Ground-state positivity for a cluster–Ising model on two triangles that share a side

Each site has a spin ½ with Pauli matrices X, Y, Z, and a string is a product of these. Without a trial state, bound ⟨O⟩ from below in every ground state, for
  (a) H = −2X₁Z₂Z₃ − 2Z₁X₂Z₃Z₄ − 2Z₁Z₂X₃Z₄ − 2Z₂Z₃X₄ + X₁X₂ + X₁X₃ + X₂X₃ + X₂X₄ + X₃X₄
    O = Z₁X₂Z₃Z₄
  (b) H = −2X₁Z₂Z₃ − Z₁X₂Z₃Z₄ − Z₁Z₂X₃Z₄ − 2Z₂Z₃X₄ − 2X₁X₂ − 2X₁X₃ − 2X₂X₃ − 2X₂X₄ − 2X₃X₄
    O = Z₁Z₂X₃Z₄

Lower bounds are rounded down. Percentages come from the rounded numbers as printed.

(a) No operator A can lower a ground state's energy E₀, so ⟨A†[H, A]⟩ = ⟨A†(H − E₀)A⟩ ≥ 0. Write Re for the Hermitian part. Squares have nonnegative means in any state. Take
  A₁ = Z₂ − 2iZ₁Y₂Z₃Z₄
    [H, A₁] = 4iZ₁Y₂Z₃Z₄ − 8Z₂ − 2iX₁Y₂ − 2iY₂X₃ − 2iY₂X₄
    Re(A₁†[H, A₁]) = −16 + 20Z₁X₂Z₃Z₄ − 2X₁X₂ − 2X₂X₃ − 2X₂X₄
  A₂ = 2 − 4Z₁X₂Z₃Z₄ − iY₁Z₃Z₄ − iZ₁Y₃Z₄ − iZ₁Z₃Y₄
    A₂†A₂ = 23 − 16Z₁X₂Z₃Z₄ + 8X₁X₂ + 8X₂X₃ + 8X₂X₄ + 2X₁X₃ + 2X₁X₄ + 2X₃X₄
Let W = 4Re(A₁†[H, A₁]) + A₂†A₂, and compare it with O term by term:
operator | coefficient in W | in 64·O
Z₁X₂Z₃Z₄ | 4·20 − 16 = 64 | 64
X₁X₂ | 4·(−2) + 8 = 0 | 0
X₂X₃ | 4·(−2) + 8 = 0 | 0
X₂X₄ | 4·(−2) + 8 = 0 | 0
X₁X₃ | 2 | 0
X₁X₄ | 2 | 0
X₃X₄ | 2 | 0
1 | 4·(−16) + 23 = −41 | 0
So 64·O = W + 41 − 2X₁X₃ − 2X₁X₄ − 2X₃X₄. As ⟨W⟩ ≥ 0 and no string's mean exceeds 1 in size, ⟨O⟩ ≥ (41 − 2 − 2 − 2)/64 = 35/64 ≥ 0.5468.

Numerically (uncertified) the mean is 0.958, of which the bound proves 57%.

(b) Take
  A₁ = Z₃ − 6iZ₁Z₂Y₃Z₄
    [H, A₁] = 2iZ₁Z₂Y₃Z₄ − 12Z₃ + 4iX₁Y₃ + 4iX₂Y₃ + 4iY₃X₄
    Re(A₁†[H, A₁]) = −24 + 74Z₁Z₂X₃Z₄ + 4X₁X₃ + 4X₂X₃ + 4X₃X₄
Let W = 13Re(A₁†[H, A₁]):
operator | in W | in 962·O
Z₁Z₂X₃Z₄ | 13·74 = 962 | 962
X₁X₃ | 13·4 = 52 | 0
X₂X₃ | 13·4 = 52 | 0
X₃X₄ | 13·4 = 52 | 0
1 | 13·(−24) = −312 | 0
So 962·O = W + 312 − 52X₁X₃ − 52X₂X₃ − 52X₃X₄. Thus ⟨O⟩ ≥ (312 − 52 − 52 − 52)/962 = 6/37 ≥ 0.1621.

Numerically the mean is 0.306, of which the bound proves 53%.